Nucleation of superconductivity at a surface in a reversing magnetic field

The linearized Ginzburg–Landau operator H = −∂²/∂x² + (−i∂/∂y − A(x))² + V(x) acts in the continuum half-plane, with ∂ψ/∂x = 0 at x = 0. The field B = A′ is −2 for 0 < x < 0.5, −2 for 0.5 < x < 1.5 and 1 for x > 1.5, and A(0) = 0. V is 0.5 for 0.5 < x < 1.5, and otherwise 0. Enclose E, the bottom of the spectrum.

Bounds are rounded outwards (lower ones down, upper ones up), and the least values of G and the parabolas' minima are rounded down. Gaps come from the printed numbers.

Here A = −2x, −2x and x − 4.5 in turn. For ψ = e^(iky)f(x), the potential for f is (A − k)² + V, with lowest level E(k).

From above, take f = 9 + 16x − 4x² on 0 < x < 4.5, and 0 elsewhere.
x | ∫f² | ∫f′² | ∫Af² | ∫A²f²
0 to 0.5 | 1234/15 | 296/3 | −2909/60 | 3658/105
0.5 to 1.5 | 6488/15 | 208/3 | −13792/15 | 219416/105
1.5 to 4.5 | 5688/5 | 336 | −2268 | 34992/7
The best k is ⟨A⟩ ≈ −1.95833, with energy 0.3050 + 4.3109 − 3.8351 + 0.1309 (the last from V), so E ≤ 0.912.

At k = −1.9, for any continuous F, expanding ∫(f′ + Ff)² ≥ 0 bounds E(k) by the least of G = F′ − F² + (A + 1.9)² + V.
x | F | G | least
0 to 0.25 | −1.2x | 2.41 − 7.6x + 2.56x² | 0.670
0.25 to 0.5 | −0.29 − 0.04x | 3.4859 − 7.6232x + 3.9984x² | 0.673
0.5 to 0.75 | −0.35 + 0.08x | 4.0675 − 7.544x + 3.9936x² | 0.655
0.75 to 1 | −0.47 + 0.24x | 4.1291 − 7.3744x + 3.9424x² | 0.680
1 to 1.25 | −0.43 + 0.2x | 4.1251 − 7.428x + 3.96x² | 0.657
1.25 to 1.5 | 0.02 − 0.16x | 3.9496 − 7.5936x + 3.9744x² | 0.667
1.5 to 1.75 | −0.22 | 6.7116 − 5.2x + x² | 0.674
1.75 to 2 | −0.78 + 0.32x | 6.4716 − 4.7008x + 0.8976x² | 0.660
2 to 2.25 | −1.26 + 0.56x | 5.7324 − 3.7888x + 0.6864x² | 0.682
2.25 to 2.5 | −1.53 + 0.68x | 5.0991 − 3.1192x + 0.5376x² | 0.661
2.5 to 2.75 | −1.73 + 0.76x | 4.5271 − 2.5704x + 0.4224x² | 0.652
2.75 to 3 | −1.95 + 0.84x | 3.7975 − 1.924x + 0.2944x² | 0.675
3 to 3.25 | −1.95 + 0.84x | 3.7975 − 1.924x + 0.2944x² | 0.654
3.25 to 3.5 | −1.95 + 0.84x | 3.7975 − 1.924x + 0.2944x² | 0.654
above 3.5 | −2.16 + 0.9x | 2.9944 − 1.312x + 0.19x² | 0.729
The boundary term has the right sign, as F(0) = 0 ≥ 0, so E(−1.9) ≥ 0.652, against an uncertified estimate of 0.817.

Outside −5.5 ≤ k ≤ 2.5, |A − k| ≥ 2.5 for 0 ≤ x ≤ 1.5. Any zero of A − k then has 2.5 magnetic lengths of uniform field on each side. Cut out with Neumann ends, that oscillator starts above 0.98|B|, and the potential is higher everywhere else, so E(k) ≥ 0.98. In between, E(k) − k² is a minimum of functions linear in k, so it's concave and lies above its chords. Fine step potentials bound E(k) at each node:
k | E(k) ≥ | parabola below E back to the last node (rounded) | its minimum
−5.5 | 10.412 | – | –
−2.7 | 1.131 | k² + 4.8854k + 7.0315 | 1.131 at −2.7
−2.1 | 0.828 | k² + 4.2950k + 5.4375 | 0.825 at −2.15
−2 | 0.818 | k² + 4.0000k + 4.8180 | 0.818 at −2
−1.8 | 0.822 | k² + 3.8200k + 4.4580 | 0.809 at −1.91
−1.6 | 0.851 | k² + 3.5450k + 3.9630 | 0.821 at −1.77
−1.4 | 0.892 | k² + 3.2050k + 3.4190 | 0.851 at −1.6
−1 | 0.968 | k² + 2.5900k + 2.5580 | 0.880 at −1.30
−0.2 | 0.999 | k² + 1.2388k + 1.2068 | 0.823 at −0.62
0.2 | 0.999 | k² + 0.9590 | 0.959 at 0.00
0.7 | 0.999 | k² − 0.9000k + 1.1390 | 0.936 at 0.45
1.2 | 0.999 | k² − 1.9000k + 1.8390 | 0.936 at 0.95
1.6 | 0.999 | k² − 2.8000k + 2.9190 | 0.959 at 1.40
2 | 0.999 | k² − 3.6000k + 4.1990 | 0.959 at 1.80
2.5 | 0.999 | k² − 4.5000k + 5.9990 | 0.936 at 2.25
The weakest stretch, −2 to −1.8, gives E ≥ 0.809.

Finite elements at k = −1.93 give E ≤ 0.81681. Adding nodes where the bound is weakest, with each E(k) bounded to five places:
nodes | weakest k | lower | gap/max abs(B) | seconds
2 | −0.91 | −11 | 5.9 | 0.4
4 | −2.20 | −0.5 | 0.66 | 0.7
7 | −1.57 | 0.63 | 0.093 | 1
11 | 1.15 | 0.797 | 0.0099 | 2
16 | −1.95 | 0.8156 | 6.1e-4 | 3
20 | −1.93 | 0.81669 | 6.0e-5 | 3
With 20 nodes, the parabolas stay above the unrounded upper bound outside [−1.95, −1.91], so any minimizing k lies there.

At k = −1.93, ⟨x⟩ ≈ 2.14, ⟨(A − k)²⟩ ≈ 0.460 and E″ ≈ 0.78, and the regions hold 0.04677, 0.19747 and 0.75576 of the state (uncertified). The band dips at least 0.183 below the bulk Landau level 1.